From DQG towards DQG+T1+T2, one inequality at a time: triplet InH₂⁻ with In–H1 at 3.6 Å, (6e, 6o)

The model geometry, chosen for the triplet, is C2v, with these bond lengths in Å: each In–H 1.78. Angle: H1–In–H2 120°. From there In–H1 is set to 3.6 Å, the pieces moving rigidly. H is the Coulomb Hamiltonian of 6 electrons in the 6 natural orbitals of a ³A″ CASSCF/def2-SVP (core potential on In) solution, with 9 inner orbitals (6 a′, 3 a″) kept full. This finite model is defined by its integrals in double precision, and its lower bounds say nothing about the continuum.

Orbitals (Cs labels; main atomic weights):
1 (a′): σ(In–H2); H2 1s 53%, In 5s 29%
2 (a′): on In; In 5s 57%, In 5p 31%
3 (a′): H1 1s
4 (a″): In 5pπ
5 (a′): In 5p
6 (a′): σ*(In–H2); In 5p 46%, H2 1s 38%

The determinant Φ with occupations |221100⟩ and unpaired spins up lies at −190.2512 hartree. E is H's lowest triplet eigenvalue, in millihartree (mEh) from there, and −E will be called the correlation energy. Starting from the DQG lower bound, how much does each short violated inequality of type T1 or T2 buy?

Energy bounds are rounded outwards (lower ones down, upper ones up). The gaps and percentages that follow come from the printed numbers.

⟨H⟩ is linear in the one- and two-electron density matrices (the moments), so its minimum under conditions that every state obeys is a lower bound, here certified in interval arithmetic. The minimizing moments are called the optimum. With annihilators a, occupations n = a†a and their total N, ⟨B†B⟩ ≥ 0 for any linear combination B of monomials aa (D), a†a† (Q) or a†a (G). For aaa (T1) or a†aa (T2), the three-electron terms cancel in ⟨B†B + BB†⟩ ≥ 0. With S_z = S = 1, the sum rules are ⟨X(N↑ − 4)⟩ = ⟨X(N↓ − 2)⟩ = ⟨XS₊⟩ = 0 for X = 1 or a†a.

Full CI (99 ³A″ functions) gives a state Ψ with the leading weights |221100⟩ 0.945, |201120⟩ 0.023, |211110⟩ 0.012, |021102⟩ 0.0080, |111102⟩ 0.0039, |111120⟩ 0.0023 and occupations 1.975, 1.929, 1.001, 1.000, 0.067, 0.029. Ψ proves E ≤ −30.2466 and is numerically exact, so a lower bound's gap to that is its own slack. DQG gives E ≥ −31.227, a gap of 3.2% of the correlation energy, and DQG+T1+T2 gives E ≥ −30.2500 (0.011%, in 3.8 s). Each step below finds a few monomials that expose a violation in the last optimum, imposes the condition on all their combinations (a small block of its matrix), and minimizes again. Progress is given as a share of the way from DQG to DQG+T1+T2. Moments are uncertified, and those of the DQG optimum include the occupations 1.973, 1.923, 1.001, 1.000, 0.072, 0.030.

Step 1. The optimum violates T1 on orbitals 1 [σ(In–H2)], 2 [on In] and 6 [σ*(In–H2)]. For B = a₆↑a₂↓a₁↓ (braces are anticommutators), {B†, B} = n₁↓n₂↓n₆↑ + (1−n₁↓)(1−n₂↓)(1−n₆↑) = 1 − n₁↓ − n₂↓ − n₆↑ + n₁↓n₂↓ + n₁↓n₆↑ + n₂↓n₆↑ has the mean 0.0002 in Ψ, but −0.0008 in that optimum. Then E ≥ −31.221, up by 0.006, and 0.6% of the way.

Step 2. The optimum violates T2 on orbitals 1 [σ(In–H2)], 2 [on In] and 6 [σ*(In–H2)]. Take B₁ = a†₆↓a₂↓a₁↓ and B₂ = a†₂↑a₆↑a₁↓.
rounded mean of | Ψ | after step 1
{B₁†, B₁} = n₁↓n₂↓(1−n₆↓) + (1−n₁↓)(1−n₂↓)n₆↓ = n₆↓ + n₁↓n₂↓ − n₁↓n₆↓ − n₂↓n₆↓ | 0.9479 | 0.9518
{B₂†, B₂} = n₁↓(1−n₂↑)n₆↑ + (1−n₁↓)n₂↑(1−n₆↑) | 0.0017 | 0.0006
{B₁†, B₂} = [n₁↓ + (1−n₁↓)]a†₂↑a†₂↓a₆↓a₆↑ = a†₂↑a†₂↓a₆↓a₆↑ | −0.0353 | −0.0434
In the last column the cross term's size exceeds the Cauchy–Schwarz limit √(0.9518×0.0006) = 0.0239. For B = B₁ + 15B₂, ⟨B†B + BB†⟩ = 0.9518 + 225×0.0006 − 30×0.0434 = −0.2152, against 0.2714 in Ψ. Then E ≥ −31.183, up by 0.038, and 4.5% of the way.

Step 3. The optimum violates T1 on orbitals 1 [σ(In–H2)], 2 [on In] and 6 [σ*(In–H2)]. Take B₁ = a₆↑a₂↑a₁↓ and B₂ = a₆↑a₁↓a₁↑.
rounded mean of | Ψ | after step 2
{B₁†, B₁} = n₁↓n₂↑n₆↑ + (1−n₁↓)(1−n₂↑)(1−n₆↑) = 1 − n₁↓ − n₂↑ − n₆↑ + n₁↓n₂↑ + n₁↓n₆↑ + n₂↑n₆↑ | 0.0034 | 0.0016
{B₂†, B₂} = n₁↑n₁↓n₆↑ + (1−n₁↑)(1−n₁↓)(1−n₆↑) | 0.0016 | 0.0011
{B₁†, B₂} = −[n₁↓n₆↑ − (1−n₁↓)(1−n₆↑)]a†₂↑a₁↑ = (1 − n₁↓ − n₆↑)a†₂↑a₁↑ | 0.0019 | 0.0021
In the last column the cross term's size exceeds the Cauchy–Schwarz limit √(0.0016×0.0011) = 0.0013. For B = B₁ − B₂, ⟨B†B + BB†⟩ = 0.0016 + 0.0011 − 2×0.0021 = −0.0015, against 0.0012 in Ψ. Then E ≥ −31.140, up by 0.043, and 8.9% of the way.

Step 4. The optimum violates T1 on orbitals 1 [σ(In–H2)], 2 [on In], 5 [In 5p] and 6 [σ*(In–H2)]. Take B₁ = a₆↑a₂↓a₁↑ and B₂ = a₆↑a₅↑a₁↓.
rounded mean of | Ψ | after step 3
{B₁†, B₁} = n₁↑n₂↓n₆↑ + (1−n₁↑)(1−n₂↓)(1−n₆↑) = 1 − n₁↑ − n₂↓ − n₆↑ + n₁↑n₂↓ + n₁↑n₆↑ + n₂↓n₆↑ | 0.0041 | 0.0023
{B₂†, B₂} = n₁↓n₅↑n₆↑ + (1−n₁↓)(1−n₅↑)(1−n₆↑) | 0.0001 | 0.0002
{B₁†, B₂} = [n₆↑ + (1−n₆↑)]a†₁↑a†₂↓a₅↑a₁↓ = a†₁↑a†₂↓a₅↑a₁↓ | −0.0001 | −0.0019
In the last column the cross term's size exceeds the Cauchy–Schwarz limit √(0.0023×0.0002) = 0.0007. For B = B₁ + B₂, ⟨B†B + BB†⟩ = 0.0023 + 0.0002 − 2×0.0019 = −0.0013, against 0.0040 in Ψ. Then E ≥ −31.138, up by 0.002, and 9.1% of the way.

Step 5. The optimum violates T2 on orbitals 1 [σ(In–H2)], 2 [on In], 4 [In 5pπ] and 6 [σ*(In–H2)]. Take B₁ = a†₆↓a₄↑a₂↓, B₂ = a†₁↑a₆↑a₄↑ and B₃ = a†₆↓a₆↑a₄↓.
rounded mean of | Ψ | after step 4
{B₁†, B₁} = n₂↓n₄↑(1−n₆↓) + (1−n₂↓)(1−n₄↑)n₆↓ = n₆↓ + n₂↓n₄↑ − n₂↓n₆↓ − n₄↑n₆↓ | 0.9494 | 0.9497
{B₂†, B₂} = (1−n₁↑)n₄↑n₆↑ + n₁↑(1−n₄↑)(1−n₆↑) | 0.0108 | 0.0111
{B₃†, B₃} = n₄↓n₆↑(1−n₆↓) + (1−n₄↓)(1−n₆↑)n₆↓ | 0.0009 | 0.0006
{B₁†, B₂} = −[n₄↑ + (1−n₄↑)]a†₁↑a†₂↓a₆↓a₆↑ = −a†₁↑a†₂↓a₆↓a₆↑ | 0.0423 | 0.0376
{B₁†, B₃} = [(1−n₆↓) + n₆↓]a†₂↓a†₄↑a₆↑a₄↓ = a†₂↓a†₄↑a₆↑a₄↓ | 0.0045 | 0.0234
{B₂†, B₃} = [n₆↑ + (1−n₆↑)]a†₄↑a†₆↓a₄↓a₁↑ = a†₄↑a†₆↓a₄↓a₁↑ | −0.0021 | −0.0027
For B = B₁ − 6B₂ − 17B₃, the last column gives ⟨B†B + BB†⟩ = 0.9497 + 36×0.0111 + 289×0.0006 − 12×0.0376 − 34×0.0234 − 204×0.0027 = −0.2749, against 0.5093 in Ψ. Then E ≥ −31.088, up by 0.050, and 14% of the way.

Step 6. The optimum violates T1 on orbitals 2 [on In], 5 [In 5p] and 6 [σ*(In–H2)]. Take B₁ = a₆↓a₆↑a₅↑, B₂ = a₆↑a₅↑a₂↓ and B₃ = a₅↑a₂↓a₂↑.
rounded mean of | Ψ | after step 5
{B₁†, B₁} = n₅↑n₆↑n₆↓ + (1−n₅↑)(1−n₆↑)(1−n₆↓) = 1 − n₅↑ − n₆↑ − n₆↓ + n₅↑n₆↑ + n₅↑n₆↓ + n₆↑n₆↓ | 0.9477 | 0.9508
{B₂†, B₂} = n₂↓n₅↑n₆↑ + (1−n₂↓)(1−n₅↑)(1−n₆↑) | 0.0023 | 0.0037
{B₃†, B₃} = n₂↑n₂↓n₅↑ + (1−n₂↑)(1−n₂↓)(1−n₅↑) | 0.0017 | 0.0021
{B₁†, B₂} = [n₅↑n₆↑ − (1−n₅↑)(1−n₆↑)]a†₆↓a₂↓ = −(1 − n₅↑ − n₆↑)a†₆↓a₂↓ | −0.0037 | −0.0059
{B₁†, B₃} = [n₅↑ + (1−n₅↑)]a†₆↑a†₆↓a₂↓a₂↑ = a†₆↑a†₆↓a₂↓a₂↑ | −0.0353 | −0.0420
{B₂†, B₃} = [n₂↓n₅↑ − (1−n₂↓)(1−n₅↑)]a†₆↑a₂↑ = −(1 − n₂↓ − n₅↑)a†₆↑a₂↑ | 0.0000 | −0.0017
For B = B₁ + 7B₂ + 16B₃, the last column gives ⟨B†B + BB†⟩ = 0.9508 + 49×0.0037 + 256×0.0021 − 14×0.0059 − 32×0.0420 − 224×0.0017 = −0.1377, against 0.3142 in Ψ. Then E ≥ −31.083, up by 0.005, and 15% of the way.

Step 7. The optimum violates T1 on orbitals 2 [on In] and 4 [In 5pπ]. For B = a₄↓a₄↑a₂↓, {B†, B} = n₂↓n₄↑n₄↓ + (1−n₂↓)(1−n₄↑)(1−n₄↓) = 1 − n₂↓ − n₄↑ − n₄↓ + n₂↓n₄↑ + n₂↓n₄↓ + n₄↑n₄↓ has the rounded mean 0.0000 in Ψ, but −0.0004 in that optimum. Then E ≥ −31.079, up by 0.004, and 15% of the way.

Step 8. The optimum violates T1 on orbitals 1 [σ(In–H2)], 2 [on In], 5 [In 5p] and 6 [σ*(In–H2)]. Take B₁ = a₆↓a₅↑a₁↓ and B₂ = a₆↑a₂↓a₁↓.
rounded mean of | Ψ | after step 7
{B₁†, B₁} = n₁↓n₅↑n₆↓ + (1−n₁↓)(1−n₅↑)(1−n₆↓) = 1 − n₁↓ − n₅↑ − n₆↓ + n₁↓n₅↑ + n₁↓n₆↓ + n₅↑n₆↓ | 0.00107 | 0.00060
{B₂†, B₂} = n₁↓n₂↓n₆↑ + (1−n₁↓)(1−n₂↓)(1−n₆↑) | 0.00020 | 0.00000
{B₁†, B₂} = [n₁↓ + (1−n₁↓)]a†₅↑a†₆↓a₆↑a₂↓ = a†₅↑a†₆↓a₆↑a₂↓ | 0.00004 | −0.00055
In the last column B₂ has a mean square of about zero, which by Cauchy–Schwarz leaves no room for such a cross term. For B = B₁ + B₂, ⟨B†B + BB†⟩ = 0.00060 + 0.00000 − 2×0.00055 = −0.00050, against 0.00135 in Ψ. Then E ≥ −31.079, with no visible gain.

Some later steps, taken in the same way:
step | type | the block's lowest eigenvalue | E ≥ | of the way | gap over −E
10 | T1 | −0.00024 | −31.049 | 18% | 2.7%
15 | T1 | −0.00017 | −31.026 | 21% | 2.6%
20 | T1 | −0.00026 | −30.978 | 25% | 2.4%
30 | T1 | −0.00017 | −30.941 | 29% | 2.3%
40 | T2 | −0.00013 | −30.928 | 31% | 2.3%

At step 10, withdrawing the block of step 1, 2, 3, 4, 5, 6, 7 or 8 would cost under 0.001, 0.039, 0.036, 0.004, 0.051, 0.009, 0.009 or 0.001 mEh. After step 40, the whole matrices still have an eigenvalue of −0.0015 in T1 and −0.0029 in T2.